Delsarte–Yudin bounds for 37 particles on a circle with the flat-topped repulsion exp(−r³)

N = 37 classical particles lie on the unit circle in ℝ², and r is the chord between two. The energy E sums exp(−r³) over all 666 pairs, and E₀ is its minimum. Particles may coincide.

Bounds are rounded outwards (lower ones down, upper ones up). Gaps and the slack on the trial come from the printed bounds.

Write exp(−r³) as f(t), with t = x·y = 1 − r²/2. For a pair at the angle θ put P_k(t) = cos kθ. By the addition theorem, each structure factor S_k = 1 + (2/37) Σ_pairs P_k(t) is a sum of squares. For h = Σ c_k P_k,
E = 684.5 c₀ − 18.5 h(1) + Σ_pairs (f − h) + 18.5 Σ_(k≥1) c_k S_k,
so E₀ ≥ 684.5 c₀ − 18.5 h(1) if h ≤ f and c₁, c₂, … ≥ 0. Numerically f = 0.301 + 0.479 P₁ + 0.230 P₂ + 0.0464 P₃ − 0.0201 P₄ − 0.0212 P₅ − 0.00941 P₆ + … The negative P₄ term rules out h = f.

Linear programs find h, and interval arithmetic proves h ≤ f. The dual optimum (uncertified) gives a particle w partners at each contact point t, and its first negative S_k shows the least degree worth trying next.
degree | t (w) with w ≥ 0.01 | f(t) | lower bound | next S_k ≤ −0.002 (k ≤ 37) | seconds
1 | −0.028 (36) | 0.052 | 34 | S₂ = −35 | 0.05
2 | −1 (12), 0.425 (22.6), 1 (1.4) | 0.0003, 0.291, 1 | 147.9 | S₃ = −31 | 0.04
3 | −0.874 (12.7), 0.169 (16), 1 (7.4) | 0.001, 0.117, 1 | 171.20 | S₆ = −13 | 0.04
6 | −1 (4.1), −0.781 (9), 0.184 (15.5), 1 (7.3) | 0.0003, 0.001, 0.124, 1 | 171.57 | S₇ = −11 | 0.05
8 | −1 (0.56), −0.932 (9.3), −0.494 (3.8), 0.177 (14.9), 1 (7.5) | 0.0003, 0.001, 0.006, 0.121, 1 | 171.960 | S₁₁ = −2.5 | 0.06
11 | −0.94 (9.7), −0.5 (3.8), 0.174 (14.9), 1 (7.5) | 0.0005, 0.006, 0.12, 1 | 171.960 | – | 0.07

The best of 300 descents puts the particles on 5 sites, to within r = 0.02: 2 sites holding 8 and 3 sites holding 7. Pairs of sites lie at t = −0.852 (×2), −0.790 (×2), −0.753 (×1), 0.247 (×1), 0.297 (×2), 0.351 (×2). Its S_k start 0.014, 0.0046, 0.030, 0.72, 36, 0.39. Its verified energy gives 171.960 ≤ E₀ ≤ 172.878. Random positions average 200.37, so the correlation energy (the amount that the upper bound saves) is 27.49. Relative to the correlation energy, the gap is 505% at degree 1, 91% at 2, 6.1% at 3, 4.8% at 6, 3.3% at 8 and 3.3% at 11.

A short certificate is exactly
h = 0.278242 + 0.44245 P₁ + 0.21597 P₂ + 0.05373 P₃ + 0.00505 P₆ + 0.00365 P₇ + 0.0009 P₈,
with h ≤ f proved on 27 subintervals. It has h(1) = 0.999992 against f(1) = 1, so E₀ ≥ 171.956. Its slack on the trial is 0.922. From unrounded values, the S_k supply 21.8% of that, including S₁ (12.3%), S₃ (3.3%) and S₆ (4.0%). The table shares out the rest, assigning the trial's pairs to the nearest local minimum of f − h.
t | P₁, P₂, P₃, P₆, P₇, P₈ | f | h | pairs | share of slack
−1 | −1, 1, −1, 1, −1, 1 | 0.000335 | 0.000332 | 0 | 0%
−0.931 | −0.931, 0.734, −0.435, −0.622, 0.865, −0.988 | 0.000506 | 0.000504 | 273 | 2.1%
−0.495 | −0.495, −0.51, 1, 0.999, −0.465, −0.539 | 0.005683 | 0.005683 | 0 | 0%
0.177 | 0.177, −0.937, −0.509, −0.482, −0.948, 0.147 | 0.121025 | 0.121017 | 274 | 76.0%
1 | 1, 1, 1, 1, 1, 1 | 1.000000 | 0.999992 | 119 | 0.1%

The same h gives E₀ ≥ 0.139121N² − 0.499996N for every N.
N | lower | trial's sites × occupancy | upper
35 | 152.92 | 1×8 + 3×7 + 1×6 | 153.96
36 | 162.300 | 1×8 + 4×7 | 163.133
37 | 171.956 | 2×8 + 3×7 | 172.878
38 | 181.890 | 3×8 + 2×7 | 182.829
39 | 192.103 | 4×8 + 1×7 | 193.019

Must particles come close? If all pairs have r ≥ r₀, h ≤ f is only needed there, and degree 37 gives E ≥ 172.028 for r₀ = 0.02, E ≥ 172.397 for r₀ = 0.05 and E ≥ 180.03 for r₀ = 0.1. The last exceeds the upper bound, so every ground state has a pair with r < 0.1.